Quantum free energy of a double well coupled to two oscillators at T = 1/2

With ħ and Boltzmann's constant 1, H = (p_x² + p_y² + p_z²)/2 + V on the whole of space, and V = −2x² + (1/2)(−x + y)² + (−(1/2)x + z)² + x⁴. Bound F = −T ln Z, where Z = tr e^(−H/T).

Bounds are rounded outwards (lower ones down, upper ones up), and the gaps between them come from the printed numbers, unless stated otherwise.

Expanded, V = x⁴ − (5/4)x² − xy − xz + (1/2)y² + z².

Take a Gaussian state centred at 0 with covariances [12/25, 8/25, 4/25; 8/25, 24/25, 4/25; 4/25, 4/25, 12/25] in position and [8/9, −1/9, −1/9; −1/9, 2/3, 0; −1/9, 0, 7/9] in momentum. By Wick, ⟨x⁴⟩ = 432/625, ⟨x²⟩ = 12/25, ⟨xy⟩ = 8/25, ⟨xz⟩ = 4/25, ⟨y²⟩ = 24/25 and ⟨z²⟩ = 12/25, so ⟨H⟩ = 7/6 + 432/625 − 3/5 − 8/25 − 4/25 + 12/25 + 12/25 = 6517/3750. The covariances' product has eigenvalues (n + ½)² = 0.280, 0.333, 0.720, and those Bose occupations give the entropy S = Σ[(n + 1)ln(n + 1) − n ln n] ≈ 1.1807. Any state has ⟨H⟩ − TS ≥ F (Gibbs–Bogoliubov), so F ≤ 1.1476.

Oscillator states |n,m,l⟩ of frequencies 3/2, 1 and 3/2 have ⟨H⟩ = (2/3)n² + (7/12)n + m + (17/12)l + 3/2, whose lowest values are 1.500, 2.500, 2.750, 2.917, 3.500, 3.750, 3.917. By Peierls's inequality their Boltzmann factors sum to at most Z, so all those with n, m, l ≤ 9 together give F ≤ 1.3574.

From below, V = (29/28)x² − xy − xz + (1/2)y² + z² − 64/49 + P with P = (x² − 8/7)² ≥ 0. Dropping P lowers every level, and leaves a harmonic well with floor −64/49, Hessian [29/14, −1, −1; −1, 1, 0; −1, 0, 2] and ω² = 0.22256, 1.56261, 3.28627. The floor plus Σ T ln(2 sinh(ω/2T)), about −1.3061 − 0.0107 + 0.5822 + 0.8929, gives F ≥ 0.1583.

Another split, picked for its gap in a larger basis, is V = (15/4)x² − xy − xz + (1/2)y² + z² − 25/4 + P with P = (x² − 5/2)². Now keep P, and let Π project on the harmonic well's states of few quanta. The levels of ΠHΠ bound F from above. Replacing P by the smaller PΠ(ΠPΠ)⁻¹ΠP (Bazley–Fox) bounds it from below, and changes only finitely many harmonic levels, so the rest sum exactly. Gaps are relative to the estimated mean energy above V's minimum, Δ ≈ 2.63.
quanta | states | F ≥ | F ≤ | gap/Δ | time
1 | 4 | −2.228 | 1.500 | 142% | 0.01 s
2 | 10 | −1.345 | 1.175 | 96% | 0.02 s
3 | 20 | −0.471 | 1.053 | 58% | 0.02 s
4 | 35 | 0.306 | 1.002 | 26% | 0.04 s
6 | 84 | 0.937 | 0.981 | 1.7% | 0.1 s
8 | 165 | 0.9744 | 0.9764 | 0.076% | 0.3 s
11 | 364 | 0.975639 | 0.975705 | 0.0025% | 1 s
14 | 680 | 0.9756540 | 0.9756584 | 0.00017% | 4 s
With 84 states the first levels lie in [1.2483, 1.2492], [1.68, 1.70], [2.37, 2.40], [2.480, 2.488], [2.63, 2.94], [2.91, 3.02], [3.00, 3.26]. With the first split, 84 states would leave an unrounded gap of 4.6% of Δ. That split's harmonic bound beats the first row's lower bound.

These are the bounds on F over a range of temperatures, with each simple method's parameters chosen anew.
T | harmonic: F ≥ | 680 states | Gaussian: F ≤ | Peierls: F ≤
1 | −0.992 | [−0.030, −0.029] | 0.221 | 0.495
1/2 | 0.158 | [0.975, 0.976] | 1.148 | 1.358
1/4 | 0.452 | [1.204, 1.205] | 1.332 | 1.489
1/8 | 0.526 | [1.244, 1.245] | 1.354 | 1.494